Sturm sequences for a spin 3 with anisotropy in a tilted field

A spin 3 has H = D(Sᶻ)² + bSᶻ − 2hSˣ. Enclose the two lowest levels E₀ and E₁ for
  (a) D = 1, b = 1, h = 1
  (b) D = 1, b = 8, h = 1
  (c) D = −2, b = −1, h = 1
  (d) D = −2, b = −1, h = 2

Bounds are rounded outwards (lower ones down, upper ones up), and square roots are rounded up. Percentages come from the rounded numbers as printed, and are rounded up.

(a) In the states with Sᶻ = k − 3, for k = 0 to 6, H is tridiagonal, and the squared element from k to k + 1 is cₖ = h²(k + 1)(6 − k). The diagonal is d = (6, 2, 0, 0, 2, 6, 12), and c = (6, 10, 12, 12, 10, 6). With √c ≤ (2.5, 3.2, 3.5, 3.5, 3.2, 2.5), Gershgorin gives E₀ ≥ −7. Gaussian elimination writes H − E as a sum of squares, weighted by the pivots q₀ = d₀ − E and qₖ₊₁ = dₖ₊₁ − E − cₖ/qₖ. By Sylvester's law of inertia, as many are negative as there are levels below E. They are exact fractions, shown rounded:
E | pivots (rounded) | levels below E
−5.2 | 11.20, 6.66, 3.70, 1.96, 1.07, 1.82, 13.90 | 0
−5.1 | 11.10, 6.56, 3.58, 1.74, 0.22, −34.66, 17.27 | 1
−1.4 | 7.40, 2.59, −2.46, 6.27, 1.49, 0.68, 4.53 | 1
−1.3 | 7.30, 2.48, −2.74, 5.69, 1.19, −1.10, 18.73 | 2
So −5.2 < E₀ < −5.1 and −1.4 < E₁ < −1.3. E₁ − E₀ is 3.8 to within 2.7%.

(b) The diagonal is d = (−15, −12, −7, 0, 9, 20, 33), and c = (6, 10, 12, 12, 10, 6). With √c ≤ (2.5, 3.2, 3.5, 3.5, 3.2, 2.5), Gershgorin gives E₀ ≥ −17.7.
E | pivots (rounded) | levels below E
−16.7 | 1.70, 1.17, 1.16, 6.33, 23.80, 36.28, 49.53 | 0
−16.6 | 1.60, 0.85, −2.16, 22.14, 25.06, 36.20, 49.43 | 1
−12.3 | −2.70, 2.52, 1.34, 3.31, 17.68, 31.73, 45.11 | 1
−12.2 | −2.80, 2.34, 0.93, −0.68, 38.86, 31.94, 45.01 | 2
So −16.7 < E₀ < −16.6 and −12.3 < E₁ < −12.2. E₁ − E₀ is 4.4 to within 2.3%.

(c) The diagonal is d = (−15, −6, −1, 0, −3, −10, −21), and c = (6, 10, 12, 12, 10, 6). With √c ≤ (2.5, 3.2, 3.5, 3.5, 3.2, 2.5), Gershgorin gives E₀ ≥ −23.5.
E | pivots (rounded) | levels below E
−21.6 | 6.60, 14.69, 19.92, 21.00, 18.03, 11.05, 0.06 | 0
−21.5 | 6.50, 14.58, 19.81, 20.89, 17.93, 10.94, −0.05 | 1
−15.7 | 0.70, 1.13, 5.84, 13.64, 11.82, 4.85, −6.54 | 1
−15.6 | 0.60, −0.40, 39.60, 15.30, 11.82, 4.75, −6.66 | 2
So −21.6 < E₀ < −21.5 and −15.7 < E₁ < −15.6. E₁ − E₀ is 5.9 to within 1.7%.

(d) The diagonal is d = (−15, −6, −1, 0, −3, −10, −21), and c = (24, 40, 48, 48, 40, 24). With √c ≤ (4.9, 6.4, 7, 7, 6.4, 4.9), Gershgorin gives E₀ ≥ −25.9.
E | pivots (rounded) | levels below E
−23.2 | 8.20, 14.27, 19.40, 20.73, 17.88, 10.96, 0.01 | 0
−23.1 | 8.10, 14.14, 19.27, 20.61, 17.77, 10.85, −0.11 | 1
−17.8 | 2.80, 3.23, 4.41, 6.92, 7.86, 2.71, −12.05 | 1
−17.7 | 2.70, 2.81, 2.47, −1.73, 42.49, 6.76, −6.85 | 2
So −23.2 < E₀ < −23.1 and −17.8 < E₁ < −17.7. E₁ − E₀ is 5.4 to within 1.9%.